Exact dimer ground states of a spin-1 chain with two dimers per cell

Each cell n ∈ ℤ has spins aₙ, bₙ, cₙ and dₙ of length 1 (ħ = 1), in that order. With Tₙ = aₙ + bₙ and Uₙ = cₙ + dₙ,

H = D + λV, D = Σₙ [0.5 Tₙ² + 0.5 Uₙ²], V = Σₙ [cₙ·Tₙ₊₁ + dₙ·Tₙ₊₁ + bₙ·Uₙ + 2 aₙ₊₁·Uₙ].

Singlets on these dimers have energy 0. Bracket the range −λ₋ ≤ λ ≤ λ₊ in which no state is lower.

Bounds are rounded outwards (lower ones down, upper ones up), but values after ≈ are rounded to the nearest. Percentages come from the printed bounds.

If C is a spin, or a sum of spins, outside a dimer of total spin T, and has length at most ℓ, then −r T²/2 ≤ C·T ≤ ℓ T²/2, with r = 1 for ℓ = ½ and ℓ + 1 otherwise, the triplet being the worst case. H ≥ 0 as long as each dimer's term in D pays for its terms in λV.

For λ > 0, the terms of V, grouped by dimer, obey (cₙ₋₁ + dₙ₋₁)·Tₙ ≥ −3 Tₙ²/2 and (bₙ + aₙ₊₁)·Uₙ + aₙ₊₁·Uₙ ≥ −(3 + 2) Uₙ²/2, so λ₊ ≥ 1/5. H is also the sum of the translates of

0.125 T₁² + 0.375 T₂² + 0.5 U₁² + λ[c₁·T₂ + d₁·T₂ + b₁·U₁ + 2 a₂·U₁],

which on a₁…b₂ first turns negative at |λ| = 0.3356 for total spin 0, 0.3144 for 1, 0.4021 for 2 and 0.4951 for 3 (and no sooner for any other), so λ₊ ≥ 0.314.

Any state with ⟨λV⟩ < 0 wins once |λ| > ⟨D⟩/|⟨V⟩|. Trial states that gained little or nothing are left out. As a product state that repeats every cell, couple c₁ + d₁ (spin 2) with a₂ to total spin 1, pointing up, so that, for example, ⟨c₁·a₂⟩ = −3/2, ⟨cᶻ₁⟩ = 3/4 and ⟨aᶻ₂⟩ = −1/2; point b₁ down. Per cell this has ⟨D⟩ = 11/2 and ⟨V⟩ = −12, so λ₊ ≤ 11/24 ≈ 0.4583. The best state of a finite run, with singlets elsewhere, gives λ₊ ≤ 0.4225 on c₁…b₂ (total spin 1), 0.3830 on a₁…b₂ (1) and 0.3611 on c₁…b₃ (0). Matrix-product states of bond dimension χ give λ₊ ≤ 1.6525/4.7143 ≤ 0.3506 (χ = 4), 1.5862/4.8990 ≤ 0.3238 (χ = 8) and 1.5556/4.8128 ≤ 0.3233 (χ = 16). The shares printed above for a₁…b₂ are rounded, so its optimized bound below is higher. Sharing each term among its copies in a cluster, equally or optimally, gives these lower bounds on λ₊:

best cluster tried of each length | equal shares | optimized | short of 0.3233 by | time
b₁…b₂ | 0.290 | 0.290 | 10% | 0.02 s
a₁…b₂ | 0.294 | 0.3150 | 2.6% | 0.04 s
a₁…c₂ | 0.294 | 0.3150 | 2.6% | 0.1 s
c₁…b₃ | 0.307 | 0.3151 | 2.5% | 2 s

So 0.3151 ≤ λ₊ ≤ 0.3233. The lower bound comes from the row c₁…b₃, and the upper from the state with χ = 16, by separate certificates that are not printed.

For λ < 0, the terms of −V, grouped by dimer, obey −(cₙ₋₁ + dₙ₋₁)·Tₙ ≥ −2 Tₙ²/2 and −(bₙ + aₙ₊₁)·Uₙ − aₙ₊₁·Uₙ ≥ −(2 + 1) Uₙ²/2, so λ₋ ≥ 1/3. H is also the sum of the translates of

(1/6) T₁² + (1/3) T₂² + 0.5 U₁² + λ[c₁·T₂ + d₁·T₂ + b₁·U₁ + 2 a₂·U₁],

which on a₁…b₂ first turns negative at |λ| = 0.5155 for total spin 1, 0.5321 for 2, 0.5475 for 3 and 0.5211 for 4 (and no sooner for any other), so λ₋ ≥ 0.515.

As a product state that repeats every cell, point a₁, b₁, c₁, d₁ up. Per cell this has ⟨D⟩ = 6 and ⟨V⟩ = 10, so λ₋ ≤ 3/5. Matrix-product states give λ₋ ≤ 1.3860/2.6005 ≤ 0.533 (χ = 8) and 1.3414/2.5287 ≤ 0.5305 (χ = 16). The shares printed above for a₁…b₂ are rounded, so its optimized bound below is higher. Clusters give these lower bounds on λ₋:

best cluster tried of each length | equal shares | optimized | short of 0.5305 by | time
b₁…b₂ | 0.490 | 0.490 | 7.6% | 0.02 s
a₁…b₂ | 0.478 | 0.516 | 2.7% | 0.05 s
c₁…a₃ | 0.370 | 0.517 | 2.5% | 0.2 s
c₁…b₃ | 0.449 | 0.517 | 2.5% | 2 s

So 0.517 ≤ λ₋ ≤ 0.5305. The lower bound comes from the row c₁…a₃, and the upper from the state with χ = 16, by separate certificates that are not printed.